Closed-walk bounds for the Γ-matrix Kitaev model on a five-coordinated hexagonal net, K = (1, 1, 1)

Spins 3/2, each with five anticommuting Hermitian matrices Γ that square to 1, sit on an infinite five-coordinated hexagonal net. Its 3D cell has six sites (A1 to A6), and A1(1,1,0) is A1 shifted by (1,1,0) cells. Each cell's 15 bonds form three symmetry classes:
class 1, K₁ = 1: A1–A1(1,1,0), A2–A2(1,1,0), A3–A3(0,1,0), A4–A4(0,1,0), A5–A5(1,0,0), A6–A6(1,0,0) (making chains)
class 2, K₂ = 1: A1–A2, A1–A2(−1,−1,0), A3–A4, A3–A4(0,1,0), A5–A6, A5–A6(1,0,0) (making chains)
class 3, K₃ = 1: A1–A6(0,0,1), A2–A3, A4–A5 (making dimers)
A site uses a different Γ for each of its bonds in H = Σ K ΓᵢΓⱼ. Bound the ground-state energy per site, e, without assuming a flux sector.

Bounds are rounded outwards (lower ones down, upper ones up), and any percentage after “over” down. Gaps come from the printed bounds.

Kitaev's mapping turns H into free Majorana fermions with conserved bond signs uᵢⱼ = −uⱼᵢ = ±1. For the best signs, e = −⟨|ε|⟩/2, averaged over the eigenvalues ε of Mᵢⱼ = iKuᵢⱼ. Row sums show |ε| ≤ 5. The moments μₙ = ⟨εⁿ⟩ count closed walks, and odd loops cancel against their reverses. Let w₁, w₂ be the mean product of iu around these loops, from −1 (π flux) to 1:
w₁: A5–A6–A6(1,0,0)–A5(1,0,0), six squares a cell
w₂: A5–A6–A6(1,0,0)–A6(2,0,0)–A5(2,0,0)–A5(1,0,0), six hexagons a cell
With ΣK² = 5 at A1,
  μ₂ = 5
  μ₄ = 45 + 8w₁
  μ₆ = 479 + 180w₁ + 12w₂
  μ₈ = 5541 + 3168w₁ + 368w₂ + 96v
where −1 ≤ v ≤ 1 averages the 24 further loops a cell that 8 steps can trace.

Cauchy–Schwarz gives e ≥ −√μ₂/2 ≥ −1.1181. An even polynomial that touches t = |ε| from above at 3/2 and 3 uses more:
  8019 + 6075t² − 432t⁴ + 16t⁶ − 13122t = (2t − 3)²(t − 3)²(99 + 36t + 4t²) ≥ 0.
Averaging gives 13122⟨|ε|⟩ ≤ 26618 − 576w₁ + 192w₂, which is at most 27386, at w₁ = −1 and w₂ = 1. So e ≥ −13693/13122 > −1.0436.

For a trial sector, take u = 1 along each bond as listed, but −1 on A1–A1(1,1,0), A6–A6(1,0,0), A3–A4, A5–A6, A2(0,0,1)–A2(1,1,1), A3(0,0,1)–A3(0,1,1), A4(0,0,1)–A4(0,1,1), A5(0,0,1)–A5(1,0,1), A1(0,0,1)–A2(−1,−1,1) and A5(0,0,1)–A6(0,0,1), repeated by (1,2,0), (1,1,−1) and (1,0,0). Then w₁ = −1 and w₂ = 1, and this sector has μ₄ = 37 and μ₆ = 311. Hölder's inequality gives e ≤ −√(μ₂³/μ₄)/2 ≤ −0.9190, and polynomials under |ε| of degree 8, 12 and 32 give −0.9873, −1.0050 and −1.0180. An uncertified band sum is −1.0205.

Any even polynomial above |ε| on [0, 5] bounds e from below once every loop is given its worst flux. A linear program picks one of each degree, and Sturm's theorem checks it. The last two columns describe the uncertified optimum, and like the gap they use the loop relations.
degree | loop types | e ≥ | with loop relations | relative gap to −1.0180 | touches at t | w₁, w₂
2 | 0 | −1.1181 | −1.1181 | 9.8% | 2.2 | –
4 | 1 | −1.0911 | −1.0911 | 7.2% | 2.1, 5.0 | −1
6 | 2 | −1.0425 | −1.0425 | 2.4% | 1.3, 3.0 | −1, 1
8 | 7 | −1.0425 | −1.0400 | 2.2% | 1.3, 2.9, 5.0 | −1, 1
10 | 39 | −1.0425 | −1.0329 | 1.5% | 1.1, 2.4, 3.2 | −0.99, 1
12 | 267 | −1.0425 | −1.0317 | 1.3% | 1.0, 2.3, 3.1, 5.0 | −1, 1
The 3718 loop relations at degree 12 are among the linear inequalities that follow when two loops' signs fix that of a third.

The best lower bound is the table's entry for degree 12 with loop relations, from a separate polynomial that isn't printed. So −1.0317 ≤ e ≤ −1.0180. At degree 12 with the loop relations, w₁ ≥ −0.55 would force e ≥ −1.0177, so over 77% of those squares have π flux; and w₂ ≤ 0.31 would force e ≥ −1.0178, so over 65% of those hexagons have zero flux.